BH₃⁷⁺ as a kite: a two-sided bound from Temple's inequality, with the next level bounded by Sturmians

An electron moves around these fixed nuclei, with positions (x, y, z) in bohr:
  1: charge 5 at (0.008, 0, 0)
  2: charge 1 at (−0.424, 0, 0)
  3: charge 1 at (−0.28, 0.144, 0)
  4: charge 1 at (−0.28, −0.144, 0)
E is the ground-state energy. In atomic units, without the constant repulsion between the nuclei, H = −∇²/2 + V, where V is the sum over the nuclei of −(charge)/(distance from the nucleus). Write Δ for ∇².
A variational calculation with many Gaussians gives E ≈ −20.971 (computed). It guides the search, but the proof does not rely on it. The task is to bound E from both sides, without a basis set. Proved bounds are rounded outwards at each step, and the window comes from the printed bounds.

Let E₁ be the next level among states that are even in y and z, as the lowest one is. On these states (H − E)(H − E₁) ≥ 0, as no level lies between. For a trial state with mean ⟨H⟩ < E₁ and variance σ² = ⟨H²⟩ − ⟨H⟩², that gives
  ⟨H⟩ − σ²/(E₁ − ⟨H⟩) ≤ E ≤ ⟨H⟩ (Temple's inequality).
E₁ may be replaced by a proved lower bound that is still above ⟨H⟩, but not by a variational estimate, which is too high. So first bound E₁ from below.

Let T = (k² − ∇²)/2. By the Birman–Schwinger principle, H has as many levels below −k²/2 as −kT⁻¹V has eigenvalues above k. For one nucleus of charge Z, that operator's eigenvalues are Z/n, and its eigenfunctions are the Sturmians of shell n, which are hydrogen-like orbitals that all have the exponent k. Keep the shells n ≤ N on each nucleus, and raise its other eigenvalues to Z/(N + 1). In the inner product ⟨f|T|g⟩, that gives
  −kT⁻¹V ≤ C + F,
where the number C is the sum of Z/(N + 1) over the nuclei, and F is the sum of Z(1/n − 1/(N + 1)) times the projection on each shell that is kept. F has finite rank, so its eigenvalues are those of a small matrix of the Sturmians' overlaps. These are polynomials times exponentials, such as (1 + kR) exp(−kR) for two 1s Sturmians a distance R apart. If C plus F's second largest eigenvalue on these states is at most k, then E₁ ≥ −k²/2. Each step tries one more shell on each group of nuclei, up to N = 3, and keeps the best if it gains enough. Here are the smallest such k, rounded up, as shells are added, where N is listed for the groups of nuclei {1}, {2} and {3, 4}:
  N | size of the matrix | C | k | F's two largest eigenvalues | −k²/2, rounded down
  1, 1, 1 | 3 | 4.000 | 4.7 | 3.024, 0.700 | −11.1
  2, 1, 1 | 5 | 3.167 | 4.57 | 3.871, 1.395 | −10.5 (kept)
  1, 2, 1 | 5 | 3.833 | 4.64 | 3.160, 0.803 | −10.8
  1, 1, 2 | 6 | 3.667 | 4.6 | 3.326, 0.930 | −10.6
  3, 1, 1 | 9 | 2.750 | 4.55 | 4.290, 1.798 | −10.4
  2, 2, 1 | 7 | 3.000 | 4.47 | 4.019, 1.468 | −10.0
  2, 1, 2 | 8 | 2.833 | 4.43 | 4.186, 1.590 | −9.9 (kept)
One more step, not shown, raises the bound by less than 5% of its distance from the computed E, so it is not kept. At k = 4.43, the condition was verified in interval arithmetic, which proves E₁ ≥ −9.9.

Terms that are alike share a coefficient, and are written as sums:
  Σ is over all the nuclei
  Σ_A is over nucleus 1
  Σ_B is over nucleus 2
  Σ_K is over the pairs (2, 3) and (2, 4), 0.20 apart
  Σ_L is over the pairs (1, 3) and (1, 4), 0.32 apart
  Σ_M is over the pair (3, 4), 0.29 apart
  Σ_N is over the pair (1, 2), 0.43 apart
  Σ_U is over the triples (1, 2, 3) and (1, 2, 4)
Inside a sum, a, b and d are the electron's distances from the first, second and third nucleus. So |∇a| = 1 and Δa = 2/a, and c = ∇a·∇b is the cosine of the angle between the directions to the two nuclei. Also r² = x² + y² + z².

Now take ψ = P, with P a combination of Slater-like functions, so that Hψ = VP − ΔP/2. The variance is the mean square of Hψ/ψ − ⟨H⟩, the deviation of the local energy. The tables of regions show where that is large, but do not steer the search. Each round scans a fixed list of functions, with exponents and constants sized from the variational calculation, skipping any that are nearly combinations of those in use. Of the candidates that do not raise ⟨H⟩ too far, it keeps the one that gives the least σ². The others shown are sampled afterwards, favouring a low σ² or ⟨H⟩ but leaving out near-ties with the one kept. These rounds are only computed, and the last state is then treated rigorously.

Using the computed E, draw an exponent at random near 0.9√(−2E), and round it. Start with equal orbitals on all the nuclei, P = Σ(exp(−5.9a)).
Then ⟨H⟩ ≈ −17.2 and σ² ≈ 180. Temple's correction is about 180/7.3 ≈ 25.

Round 1. The variance comes from these regions:
  region | probability | share of σ² | mean deviation there
  within 0.1 of nucleus 1 | 2% | 7% | −22
  within 0.1 of nucleus 2 | 4% | 27% | 24
  within 0.1 of nucleus 3 or 4 | 8% | 47% | 21
  in between | 82% | 19% | −2
  over 0.5 from every nucleus | 4% | under 0.5% | −2.4
Some of the candidates have these Laplacians:
  f = Σ_N(exp(−5.9a)/(0.3 + b)), Δf = Σ_N((−11.8/(a(0.3 + b)) + 34.81/(0.3 + b) − 2/(b(0.3 + b)²) + 11.8c/(0.3 + b)² + 2/(0.3 + b)³) exp(−5.9a)).
  f = Σ_L(exp(−4.72a − 1.18b)), Δf = Σ_L((−9.44/a − 2.36/b + 1.3924(17 + 8c)) exp(−4.72a − 1.18b)).
  f = Σ_B(exp(−5.9a)), Δf = Σ_B((34.81 − 11.8/a) exp(−5.9a)).
  f = Σ_B(exp(−5.9a)/(1 + a)), Δf = Σ_B((−11.8/(a(1 + a)) + 34.81/(1 + a) − 2/(a(1 + a)²) + 11.8/(1 + a)² + 2/(1 + a)³) exp(−5.9a)).
With the coefficients that minimize σ² for each of the 90 candidates, the results include:
  function | its coefficient | ⟨H⟩ | σ²
  Σ_N(exp(−5.9a)/(0.3 + b)) | 7.6 | −20.61 | 34.3
  Σ_L(exp(−4.72a − 1.18b)) | 17 | −20.95 | 2.57
  Σ_B(exp(−5.9a)) | −0.34 | −17.72 | 175
  Σ_B(exp(−5.9a)/(1 + a)) | −0.45 | −17.86 | 164
Keep Σ_L(exp(−4.72a − 1.18b)). Rounded, P = Σ(exp(−5.9a)) + 20 Σ_L(exp(−4.72a − 1.18b)).
Then ⟨H⟩ ≈ −20.94 and σ² ≈ 2.6. Temple's correction is about 2.6/11 ≈ 0.24.

Round 2. The variance comes from these regions:
  region | probability | share of σ² | mean deviation there
  within 0.1 of nucleus 1 | 8% | 53% | −1.8
  within 0.1 of nucleus 2 | 1% | 6% | −4.7
  within 0.1 of nucleus 3 or 4 | 3% | 5% | −0.1
  in between | 84% | 33% | 0.1
  over 0.5 from every nucleus | 4% | 3% | 1.2
Some of the candidates have these Laplacians:
  f = x exp(−10√(0.2 + r²)), Δf = (100r²x/(0.2 + r²) + 10r²x/((0.2 + r²)√(0.2 + r²)) − 50x/√(0.2 + r²)) exp(−10√(0.2 + r²)).
  f = Σ_M(exp(−4.72a − 1.18b) + exp(−1.18a − 4.72b)), Δf = Σ_M((−9.44/a − 2.36/b + 1.3924(17 + 8c)) exp(−4.72a − 1.18b) + (−2.36/a − 9.44/b + 1.3924(17 + 8c)) exp(−1.18a − 4.72b)).
  f = Σ_L((a² − b²) exp(−20a)), Δf = Σ_L((−120a + 40b²/a + 400a² − 400b² + 80bc) exp(−20a)).
  f = Σ_A(exp(−5.9a)/(1 + a)), Δf = Σ_A((−11.8/(a(1 + a)) + 34.81/(1 + a) − 2/(a(1 + a)²) + 11.8/(1 + a)² + 2/(1 + a)³) exp(−5.9a)).
  f = Σ_L((a² − b²) exp(−10a)), Δf = Σ_L((−60a + 20b²/a + 100a² − 100b² + 40bc) exp(−10a)).
With the coefficients that minimize σ² for each of the 89 candidates, the results include:
  function | its coefficient | ⟨H⟩ | σ²
  x exp(−10√(0.2 + r²)) | no gain (meaning under about 1%)
  Σ_M(exp(−4.72a − 1.18b) + exp(−1.18a − 4.72b)) | −0.54 | −20.948 | 2.38
  Σ_L((a² − b²) exp(−20a)) | −3.3 | −20.952 | 1.30
  Σ_A(exp(−5.9a)/(1 + a)) | 3.2 | −20.956 | 1.12
  Σ_L((a² − b²) exp(−10a)) | −7.5 | −20.954 | 0.756
Keep Σ_L((a² − b²) exp(−10a)). Rounded, P = Σ(exp(−5.9a)) + 17 Σ_L(exp(−4.72a − 1.18b)) − 7 Σ_L((a² − b²) exp(−10a)).
Then ⟨H⟩ ≈ −20.954 and σ² ≈ 0.77. Temple's correction is about 0.77/11 ≈ 0.070.

Round 3. The variance comes from these regions:
  region | probability | share of σ² | mean deviation there
  within 0.1 of nucleus 1 | 8% | 1% | 0.01
  within 0.1 of nucleus 2 | 1% | 13% | −3.4
  within 0.1 of nucleus 3 or 4 | 3% | 27% | 0.3
  in between | 84% | 52% | within ±0.05
  over 0.5 from every nucleus | 4% | 7% | 1.1
Some of the candidates have these Laplacians:
  f = Σ_M((a² − b²) exp(−20a) + (b² − a²) exp(−20b)), Δf = Σ_M((−120a + 40b²/a + 400a² − 400b² + 80bc) exp(−20a) + (40a²/b − 120b − 400a² + 80ac + 400b²) exp(−20b)).
  f = Σ_K(exp(−2.95a − 2.95b)), Δf = Σ_K((−5.9/a − 5.9/b + 17.405(1 + c)) exp(−2.95a − 2.95b)).
With the coefficients that minimize σ² for each of the 88 candidates, the results include:
  function | its coefficient | ⟨H⟩ | σ²
  Σ_M((a² − b²) exp(−20a) + (b² − a²) exp(−20b)) | 2.2 | −20.961 | 0.444
  Σ_A(exp(−5.9a)/(1 + a)) | no gain
  Σ_K(exp(−2.95a − 2.95b)) | 13 | −20.964 | 0.244
  Σ_M(exp(−4.72a − 1.18b) + exp(−1.18a − 4.72b)) | no gain
Keep Σ_K(exp(−2.95a − 2.95b)). Rounded, P = Σ(exp(−5.9a)) + 130 Σ_L(exp(−4.72a − 1.18b)) − 63 Σ_L((a² − b²) exp(−10a)) + 13 Σ_K(exp(−2.95a − 2.95b)).
Then ⟨H⟩ ≈ −20.964 and σ² ≈ 0.24. Temple's correction is about 0.24/11 ≈ 0.022.

Round 4. The variance comes from these regions:
  region | probability | share of σ² | mean deviation there
  within 0.1 of nucleus 1 | 8% | 4% | −0.11
  within 0.1 of nucleus 2 | 1% | 8% | 0.8
  within 0.1 of nucleus 3 or 4 | 3% | 7% | −0.6
  in between | 84% | 60% | −0.03
  over 0.5 from every nucleus | 4% | 21% | 1.0
Some of the candidates have these Laplacians:
  f = r² exp(−5.9√(0.05 + r²)), Δf = (6 + 34.81r⁴/(0.05 + r²) + 5.9r⁴/((0.05 + r²)√(0.05 + r²)) − 41.3r²/√(0.05 + r²)) exp(−5.9√(0.05 + r²)).
  f = Σ_M(exp(−2.95a − 2.95b)), Δf = Σ_M((−5.9/a − 5.9/b + 17.405(1 + c)) exp(−2.95a − 2.95b)).
  f = Σ_K(b² exp(−5.9a)), Δf = Σ_K((6 − 11.8b²/a + 34.81b² − 23.6bc) exp(−5.9a)).
  f = Σ_L((a + b)² exp(−2.95a − 2.95b)), Δf = Σ_L((4(a + b)/a − 5.9(a + b)²/a + 4(a + b)/b − 5.9(a + b)²/b + 4(1 + c) − 23.6(1 + c)(a + b) + 17.405(1 + c)(a + b)²) exp(−2.95a − 2.95b)).
  f = Σ_K(a exp(−5.9b)), Δf = Σ_K((2/a − 11.8a/b + 34.81a − 11.8c) exp(−5.9b)).
  f = Σ_K((a + b)² exp(−2.95a − 2.95b)), Δf = Σ_K((4(a + b)/a − 5.9(a + b)²/a + 4(a + b)/b − 5.9(a + b)²/b + 4(1 + c) − 23.6(1 + c)(a + b) + 17.405(1 + c)(a + b)²) exp(−2.95a − 2.95b)).
With the coefficients that minimize σ² for each of the 87 candidates, the results include:
  function | its coefficient | ⟨H⟩ | σ²
  r² exp(−5.9√(0.05 + r²)) | −51 | −20.9685 | 0.185
  Σ_U(abd exp(−2a − 2b − 2d)) | −40 | −20.9682 | 0.179
  Σ_M(exp(−2.95a − 2.95b)) | −20 | −20.9650 | 0.185
  Σ_K(b² exp(−5.9a)) | −13 | −20.9663 | 0.164
  Σ_L((a + b)² exp(−2.95a − 2.95b)) | −8.4 | −20.9686 | 0.181
  Σ_K(a exp(−5.9b)) | 3.9 | −20.9632 | 0.241
  Σ_K((a + b)² exp(−2.95a − 2.95b)) | −4.8 | −20.9668 | 0.199
Keep Σ_K(b² exp(−5.9a)). Rounded, P = Σ(exp(−5.9a)) + 130 Σ_L(exp(−4.72a − 1.18b)) − 62 Σ_L((a² − b²) exp(−10a)) + 13 Σ_K(exp(−2.95a − 2.95b)) − 13 Σ_K(b² exp(−5.9a)).
Then ⟨H⟩ ≈ −20.966 and σ² ≈ 0.17. Temple's correction is about 0.17/11 ≈ 0.015.

Round 5. The variance comes from these regions:
  region | probability | share of σ² | mean deviation there
  within 0.1 of nucleus 1 | 8% | 5% | −0.04
  within 0.1 of nucleus 2 | 1% | 3% | 0.7
  within 0.1 of nucleus 3 or 4 | 3% | 5% | −0.3
  in between | 84% | 67% | −0.03
  over 0.5 from every nucleus | 4% | 20% | 0.7
Some of the candidates have these Laplacians:
  f = Σ_N(ab exp(−5a − 5b)), Δf = Σ_N((2a/b + 2b/a − 10a(2 + c) − 10b(2 + c) + 2c + 50ab(1 + c)) exp(−5a − 5b)).
  f = Σ_N(b² exp(−5.9a)), Δf = Σ_N((6 − 11.8b²/a + 34.81b² − 23.6bc) exp(−5.9a)).
  f = Σ_B(exp(−10a)), Δf = Σ_B((100 − 20/a) exp(−10a)).
  f = Σ_K(ab exp(−5a − 5b)), Δf = Σ_K((2a/b + 2b/a − 10a(2 + c) − 10b(2 + c) + 2c + 50ab(1 + c)) exp(−5a − 5b)).
With the coefficients that minimize σ² for each of the 86 candidates, the results include:
  function | its coefficient | ⟨H⟩ | σ²
  Σ_N(ab exp(−5a − 5b)) | 95 | −20.9670 | 0.142
  Σ_N(b² exp(−5.9a)) | −10 | −20.9689 | 0.143
  Σ_B(exp(−5.9a)) | −3.1 | −20.9671 | 0.147
  Σ_M(exp(−2.95a − 2.95b)) | 37 | −20.9672 | 0.142
  Σ_B(exp(−10a)) | −1.0 | −20.9672 | 0.147
  Σ_K(ab exp(−5a − 5b)) | 25 | −20.9677 | 0.132
  Σ_A(exp(−5.9a)/(1 + a)) | no gain
Keep Σ_K(ab exp(−5a − 5b)). Rounded, P = Σ(exp(−5.9a)) + 60 Σ_L(exp(−4.72a − 1.18b)) − 30 Σ_L((a² − b²) exp(−10a)) + 6 Σ_K(exp(−2.95a − 2.95b)) − 7 Σ_K(b² exp(−5.9a)) + 30 Σ_K(ab exp(−5a − 5b)).
Then ⟨H⟩ ≈ −20.968 and σ² ≈ 0.14. Temple's correction is about 0.14/11 ≈ 0.013.

Round 6. The variance comes from these regions:
  region | probability | share of σ² | mean deviation there
  within 0.1 of nucleus 1 | 8% | 12% | −0.24
  within 0.1 of nucleus 2 | 1% | 6% | 0.6
  within 0.1 of nucleus 3 or 4 | 3% | 3% | −0.05
  in between | 84% | 56% | −0.01
  over 0.5 from every nucleus | 4% | 23% | 0.7
Some of the candidates have these Laplacians:
  f = Σ_K((b − a) exp(−5.9b)), Δf = Σ_K((−2/a + 2/b − 11.8(b − a)/b + 11.8(c − 1) + 34.81(b − a)) exp(−5.9b)).
  f = Σ_N(exp(−2.95a − 5.9b)), Δf = Σ_N((−5.9/a − 11.8/b + 8.7025(5 + 4c)) exp(−2.95a − 5.9b)).
With the coefficients that minimize σ² for each of the 85 candidates, the results include:
  function | its coefficient | ⟨H⟩ | σ²
  Σ_K((b − a) exp(−5.9b)) | 0.76 | −20.9676 | 0.130
  Σ_N(exp(−2.95a − 5.9b)) | 2.1 | −20.9680 | 0.124
  r² exp(−5.9√(0.05 + r²)) | −16 | −20.9700 | 0.0991
Keep r² exp(−5.9√(0.05 + r²)). Rounded, P = Σ(exp(−5.9a)) + 55 Σ_L(exp(−4.72a − 1.18b)) − 27 Σ_L((a² − b²) exp(−10a)) + 5.3 Σ_K(exp(−2.95a − 2.95b)) − 5 Σ_K(b² exp(−5.9a)) + 30 Σ_K(ab exp(−5a − 5b)) − 16r² exp(−5.9√(0.05 + r²)).
Then ⟨H⟩ ≈ −20.9701 and σ² ≈ 0.10. Temple's correction is about 0.10/11 ≈ 0.0091.
In one more round, the best candidate cuts σ² by less than 13%, so stop here.

For the last state kept, integration with interval arithmetic on boxes, with separate bounds at the nuclei and far away, gives −20.97080 ≤ ⟨H⟩ ≤ −20.96931 and σ² ≤ 0.101. Temple's correction is at most 0.101/11.0 ≤ 0.00919, which proves −20.97999 ≤ E ≤ −20.96931, a window of 0.011.